Onsager's bound for 47 line charges in a round harmonic trap

47 classical line charges (or point vortices) move in a plane: 4 of kind A (charge q = 1, stiffness s = 1), 3 of kind B (charge q = 3, stiffness s = 4), 15 of kind C (charge q = 1, stiffness s = 6) and 25 of kind D (charge q = 3, stiffness s = 8). A pair at distance r has the energy −qq′ ln r, and the trap gives each particle qsρ²/2, where ρ is its distance from the centre. A charge 10 of the same sign is fixed at the centre. Enclose the lowest energy E₀.

Bounds are rounded outwards (lower ones down, upper ones up). Percentage gaps come from the printed bounds.

Onsager's idea is to smear each charge over a disc of radius a. By Newton's theorem that can only lower the repulsions, and it adds the self-energy q²(1/8 − ½ ln a). The result is a charged fluid, whose energy is convex in its density, so it can't lie below the fluid's equilibrium.

The fluid. A layer that encloses the charge y balances at ρ² = y/s, and adds (y/2)(1 − ln(y/s)) per unit charge, whose integral is y²(3/8 − ¼ ln(y/s)). Stiffer kinds lie inside, with empty gaps between them.
kind | y | ρ | energy
D | 10 to 85 | 1.118 to 3.26 | −1591.09
C | 85 to 100 | 3.764 to 4.082 | −1204.73
B | 100 to 109 | 5 to 5.22 | −1064.27
A | 109 to 113 | 10.44 to 10.63 | −823.53
The total is −4683.62.

Smearing also raises a particle's trap energy by (1/4)qsa². The two costs are least at a² = q/s, when the disc has the fluid's density, and then total q²(3/8 − ½ ln a). The table uses the unrounded a.
kind | a | cost each | cost in all
A | 1 | 0.375 | 1.50
B | 0.866 | 4.02228 | 12.07
C | 0.4082 | 0.82294 | 12.34
D | 0.6124 | 5.58187 | 139.55
Subtracting 165.46 gives E₀ ≥ −4849.1.

The best of 300 numerical descents gives −4849.1 ≤ E₀ ≤ −4828.0. Its particles lie at these ρ:
kind | fluid | crystal | 2a | median distance to the nearest particle of any kind
A | 10.44–10.63 | 4 at 10.48–10.49 | 2.00 | 6.56
B | 5.00–5.22 | 3 at 5.00 | 1.73 | 2.27
C | 3.76–4.08 | 15 at 3.93–3.98 | 0.82 | 1.18
D | 1.12–3.26 | 9 at 1.65–1.68, 16 at 2.67–2.80 | 1.22 | 1.06

Overlapping discs account for 0.8% of the gap (uncertified, from unrounded values): 38 DD pairs within 1.22, the closest at 1.05. The rest is the smeared crystal's energy above the fluid's. Relative to Σq² = 271, the gap is 7.8%. Other shapes, each at its best size, do no better:
smearing | lower bound | gap
hollow rings | −4862.2 | 13%
Gaussian clouds | −4854.4 | 9.7%
discs of one radius, 0.609 | −4852.4 | 9.0%